Weighted clusters for the mixed-spin (1/2, 1) Heisenberg model on the star lattice with centred triangles, J = (1, 1, 1)

Spins 1/2 (A sites) and 1 (B sites) sit on the infinite star lattice with centred triangles. Its 2D cell has eight sites (A1 to A6, B1, B2), and A6(0,−1) is A6 shifted by (0,−1) cells. Each cell's 15 bonds form three symmetry classes:
class 1, J₁ = 1: A1–A2, A1–A3, A2–A3, A4–A5, A4–A6, A5–A6 (making triangles)
class 2, J₂ = 1: A1–A6(0,−1), A2–A4, A3–A5(−1,0) (making dimers)
class 3, J₃ = 1: A1–B1, A2–B1, A3–B1, A4–B2, A5–B2, A6–B2 (spokes, making three-arm stars)
H = Σ J Sᵢ·Sⱼ counts each bond once, with ħ = 1. Bound the ground-state energy per site, e.

Bounds are rounded outwards (lower ones down, upper ones up). Unless stated otherwise, gaps and percentages come from the printed numbers.

Let c₁, c₂, c₃ be the means of ⟨S·S⟩ over each class. Then e = 0.75 c₁ + 0.375 c₂ + 0.75 c₃. Adding angular momenta shows c₂ ≥ −3/4 on a bond and 3c₁ + 3c₃ ≥ −7/4 on a tetrahedron (A1, A2, A3, B1). Multiplying by 0.375 and 0.25 and summing gives e ≥ −0.7188.

Any state bounds e from above. These repeat a unit along the given cell vectors, perhaps with commuting or disjoint gates on top, so that interval arithmetic can evaluate them on the infinite lattice.
optimized unit | repeated by | e ≤
eight unentangled spins | (1,0) (0,1) | −0.3125 + 10⁻⁶
eight spins with 15 commuting gates exp(−iθSᶻSᶻ), one a bond, in local axes | (1,0) (0,1) | −0.5149
two 8-site clusters | (1,0) (1,−2) | −0.5312
three 8-site clusters joined by six 4-site gates | (1,1) (1,−2) | −0.5644

For Anderson's cluster bound, spread one cell's total couplings, 6 for c₁, 3 for c₂ and 6 for c₃, over the matching terms in a cluster, to make an operator W. Averaged over its symmetry copies, ⟨W⟩ = 8e in the ground state, so e ≥ λ/8 for its lowest eigenvalue λ. The weights can be tuned, and other terms added with weights that cancel over equivalent places, since neither changes that average. These are six of 44 clusters tried with tuned weights, each the best trade-off of bound and simplicity in its size range, except VI, picked as a weaker contrast:
I, A1 with three of its four neighbours and two further sites: A1, B1, A2, A3, A4, A5(−1,0)
II, B1 with its three neighbours and three further sites: B1, A1, A2, A3, A4, A5(−1,0), A6(0,−1)
III, A1 with three of its four neighbours and four further sites: A1, B1, A2, A3, A4, A5(−1,0), B2, B2(−1,0)
IV, a class-2 bond with its six neighbours and four further sites: A1, A6(0,−1), B1, B2(0,−1), A2, A3, A4(0,−1), A5(0,−1), A4, A2(0,−1), A5(−1,0), A3(1,−1)
V, a class-2 bond with its six neighbours and five further sites: A1, A6(0,−1), B1, A3, A2, B2(0,−1), A4(0,−1), A5(0,−1), A4, A5(−1,0), A2(0,−1), A3(1,−1), B2(−1,0)
VI, B1 with its three neighbours and nine further sites: B1, A1, A2, A3, A4, A5(−1,0), A6(0,−1), A5, A6, A4(−1,0), A4(0,−1), A5(0,−1), A6(−1,0)

The table has certified lower bounds on e, with the number of free weights in brackets. The gap is from a row's best bound to the best trial state's energy, relative to that energy's magnitude, 0.5644.
cluster | sites | bonds by class | equal weights | tuned weights | added pair terms | added four-site terms | gap | seconds
I | 6 | 3+2+3 | −0.6396 | −0.6029 (2) | −0.6016 (3) | −0.6013 (9) | 6.5% | <0.1
II | 7 | 3+3+3 | −0.6013 | none free | none free | none free | 6.5% | <0.1
III | 8 | 3+2+5 | −0.6951 | −0.5979 (3) | −0.5971 (6) | −0.5954 (24) | 5.5% | 0.4
IV | 12 | 6+5+6 | −0.6047 | −0.5916 (3) | −0.5902 (7) | −0.5874 (42) | 4.1% | 3
V | 13 | 6+5+7 | −0.6305 | −0.5896 (15) | −0.5856 (59) | not run | 3.8% | 26
VI | 13 | 12+3+3 | −0.8343 | −0.6013 (2) | −0.6011 (3) | −0.5981 (11) | 6.0% | 4
On V, tuned weights close 62% of the gap from −0.6305 and added pair terms 6.1%. The 12 sites of IV beat the 13 of VI by 0.0107.

Number the sites of IV from 1 to 12. Each row's terms share its weight evenly.
for | terms | equal weight | mean in a ground state of that W | tuned weight
c₁ | 1–5, 1–6, 2–7, 2–8 | 4 | 0.106 | 4.49
c₁ | 5–6, 7–8 | 2 | −0.024 | 1.51
c₂ | 1–2 | 0.6 | −0.242 | 1.95
c₂ | 5–9, 6–11, 7–10, 8–12 | 2.4 | −0.576 | 1.05
c₃ | 1–3, 2–4 | 2 | −0.909 | 2.65
c₃ | 3–5, 3–6, 4–7, 4–8 | 4 | −0.467 | 3.35
Equal weights let c₃ be −0.909 on 1–3 but −0.467 on the equivalent 3–5. Tuning gives these two terms the weights 1.3 and 0.84, and both means become −0.625 in a mixture of the tuned W's lowest states. For total Sᶻ = 0, 1, 2, 3, 4, W's lowest levels are −4.7322, −4.7115, −4.5961, −4.0630, −2.9364, and no other sector goes below the least of them. With these rounded weights, interval Cholesky factorization proves W ≥ −4.7323, so e ≥ −0.5916.

That optimum still tells apart operators that the lattice makes equivalent. Added terms equalize the sets (a) and (b) in turn, each the best of up to four tried, using three of the four further free weights.
set | added terms | mean just before its turn | weight
(a) | S·S on 1–7, 1–8, 2–5, 2–6 | −0.052 | 0.17
(a) | S·S on 1–9, 1–11, 2–10, 2–12 | −0.043 | 0.33
(a) | S·S on 5–11, 6–9, 7–12, 8–10 | −0.066 | −0.5
(b) | S·S on 1–10, 1–12, 2–9, 2–11 | 0.051 | −0.14
(b) | S·S on 9–11, 10–12 | 0.075 | 0.14
The six earlier weights are now 5.15, 0.85, 1.96, 1.04, 2.73, 3.27. With this rounding, W ≥ −4.7220, so e ≥ −0.5903, a gain of 0.0013. With unrounded weights, the two steps bring 75% and 25% of the gain. The table's −0.5902 comes from a separate certificate, with all seven free weights tuned to seven decimals.

The best lower bound is the table's entry for V with added pair terms, whose certificate isn't printed. So −0.5856 ≤ e ≤ −0.5644, which is 0.2519 to 0.2731 below the unentangled state's −0.3125. Diagonalizing 16 sites with periods (1,0) (1,−2) gives an uncertified −0.5871, which the lower bound rules out for the infinite lattice.
uncertified mean | optimum of cluster V | best trial state | difference × coefficient in e
c₁ | 0.0682 | 0.1105 | 0.0317
c₂ | −0.4721 | −0.4560 | 0.0060
c₃ | −0.6129 | −0.6351 | −0.0167
The last column adds up to 0.0210, which differs from cluster V's gap of 0.0212 owing to rounding.

Retuning cluster IV, without added terms, at other values of J₃ gives these bounds, beside its uncertified means:
J₃ | e ≥ | c₁ | c₂ | c₃
0.25 | −0.3760 | −0.18 | −0.56 | −0.15
0.5 | −0.4183 | −0.15 | −0.52 | −0.30
0.75 | −0.4888 | −0.05 | −0.52 | −0.46
1.25 | −0.7184 | 0.15 | −0.43 | −0.72
1.5 | −0.8579 | 0.19 | −0.38 | −0.77
2 | −1.1542 | 0.23 | −0.31 | −0.81
Used as a trial state at another J₃, the original ground state has energy e + (0.75 c₃)(J₃ − 1), which can't be below that row's bound. Since e ≤ −0.5644, J₃ = 1.5 gives c₃ ≥ (−0.8579 + 0.5644)/0.375 ≥ −0.783 and J₃ = 0.75 gives c₃ ≤ (−0.4888 + 0.5644)/(−0.1875) ≤ −0.403.